Local energies for the spin-1/2 XXZ model on a square with a triangular roof

The bonds ⟨ij⟩ are 1–2, 1–4, 1–5, 2–3, 2–5, 3–4. H = Σ J [Δ SᵢᶻSⱼᶻ − SᵢˣSⱼˣ − SᵢʸSⱼʸ], in the sector whose total Sᶻ is N below its maximum. Enclose the lowest eigenvalue E₀ for
  (a) N = 2; J = 4; Δ = 0
  (b) N = 2; J = 4; Δ = −2

Bounds are rounded outwards (lower ones down, upper ones up). Percentages come from the rounded numbers as printed.

(a) No off-diagonal element is positive, so by Perron–Frobenius some ground state is nonnegative and has every symmetry. Up to the site permutation (1 2)(3 4), the amplitudes (with their weights) are ψ₁ on ↓↓↑↑↑ (1), ψ₂ on ↓↑↓↑↑ (2), ψ₃ on ↓↑↑↓↑ (2), ψ₄ on ↓↑↑↑↓ (2), ψ₅ on ↑↑↓↓↑ (1), ψ₆ on ↑↑↓↑↓ (2). The weight w counts the configurations that share an amplitude. H is symmetric for the squared norm Σ wψ², and ⟨H⟩ = Σ wψ(Hψ)/Σ wψ². On the amplitudes, H acts as
  (Hψ)₁ = −4ψ₂ − 4ψ₄
  (Hψ)₂ = −2ψ₁ − 4ψ₃ − 2ψ₅ − 2ψ₆
  (Hψ)₃ = −4ψ₂ − 2ψ₆
  (Hψ)₄ = −2ψ₁ − 2ψ₄ − 2ψ₆
  (Hψ)₅ = −4ψ₂
  (Hψ)₆ = −2ψ₂ − 2ψ₃ − 2ψ₄ − 2ψ₆
The row sums are −8, −10, −6, −6, −4, −8, so E₀ ≥ −10 (Gershgorin).

For any positive ψ, the lowest level is a weighted average of the entry-by-entry ratios Hψ/ψ, as the overlap of ψ with that nonnegative ground state shows. So the least ratio is a lower bound (Barta), while ⟨H⟩ is an upper bound. ψ = (3, 4, 3, 2, 2, 3) gives Hψ = (−24, −28, −22, −16, −16, −24), with ratios of about −8, −7, −7.33, −8, −8, −8. The least gives E₀ ≥ −8, and ⟨H⟩ = (−72 − 224 − 132 − 64 − 32 − 144)/(9 + 32 + 18 + 8 + 4 + 18) = −668/89 ≤ −7.5056.

ψ = (11, 13, 10, 8, 7, 11) gives Hψ = (−84, −98, −74, −60, −52, −84), with ratios of about −7.64, −7.54, −7.4, −7.5, −7.43, −7.64. The least gives E₀ ≥ −84/11 ≥ −7.6364, and ⟨H⟩ = (−924 − 2548 − 1480 − 960 − 364 − 1848)/(121 + 338 + 200 + 128 + 49 + 242) = −4062/539 ≤ −7.5361.

ψ = (61, 71, 54, 44, 38, 61) gives Hψ = (−460, −536, −406, −332, −284, −460), with ratios of about −7.54, −7.55, −7.52, −7.55, −7.47, −7.54. The least gives E₀ ≥ −536/71 ≥ −7.5493, and ⟨H⟩ = (−28060 − 76112 − 43848 − 29216 − 10792 − 56120)/(3721 + 10082 + 5832 + 3872 + 1444 + 7442) ≤ −7.5370.

Hence −7.5493 ≤ E₀ ≤ −7.5370, a gap of 0.16% of the trial energy's depth below the best unsymmetrized configuration (at 0). Numerically (uncertified) E₀ ≈ −7.5371, so the lower bound has over 99% of the slack.

(b) Now
  (Hψ)₁ = 4ψ₁ − 4ψ₂ − 4ψ₄
  (Hψ)₂ = −2ψ₁ + 8ψ₂ − 4ψ₃ − 2ψ₅ − 2ψ₆
  (Hψ)₃ = −4ψ₂ − 2ψ₆
  (Hψ)₄ = −2ψ₁ − 2ψ₄ − 2ψ₆
  (Hψ)₅ = −4ψ₂ − 4ψ₅
  (Hψ)₆ = −2ψ₂ − 2ψ₃ − 2ψ₄ + 2ψ₆
The row sums are −4, −2, −6, −6, −8, −4, so E₀ ≥ −8.

ψ = (1, 1, 1, 1, 2, 1) gives Hψ = (−4, −4, −6, −6, −12, −4), with ratios −4, −4, −6, −6, −6, −4. The least gives E₀ ≥ −6, and ⟨H⟩ = (−4 − 8 − 12 − 12 − 24 − 8)/(1 + 2 + 2 + 2 + 4 + 2) = −68/13 ≤ −5.2307.

ψ = (6, 7, 8, 7, 19, 6) gives Hψ = (−32, −38, −40, −38, −104, −32), with ratios of about −5.33, −5.43, −5, −5.43, −5.47, −5.33. The least gives E₀ ≥ −104/19 ≥ −5.4737, and ⟨H⟩ = (−192 − 532 − 640 − 532 − 1976 − 384)/(36 + 98 + 128 + 98 + 361 + 72) = −4256/793 ≤ −5.3669.

ψ = (26, 30, 32, 30, 86, 25) gives Hψ = (−136, −162, −170, −162, −464, −134), with ratios of about −5.23, −5.4, −5.31, −5.4, −5.40, −5.36. The least gives E₀ ≥ −27/5 = −5.4, and ⟨H⟩ = (−3536 − 9720 − 10880 − 9720 − 39904 − 6700)/(676 + 1800 + 2048 + 1800 + 7396 + 1250) = −2682/499 ≤ −5.3747.

Hence −5.4 ≤ E₀ ≤ −5.3747, a gap of 1.8% of the trial energy's depth below the best unsymmetrized configuration (at −4). Numerically E₀ ≈ −5.3751, so the lower bound has 98% of the slack.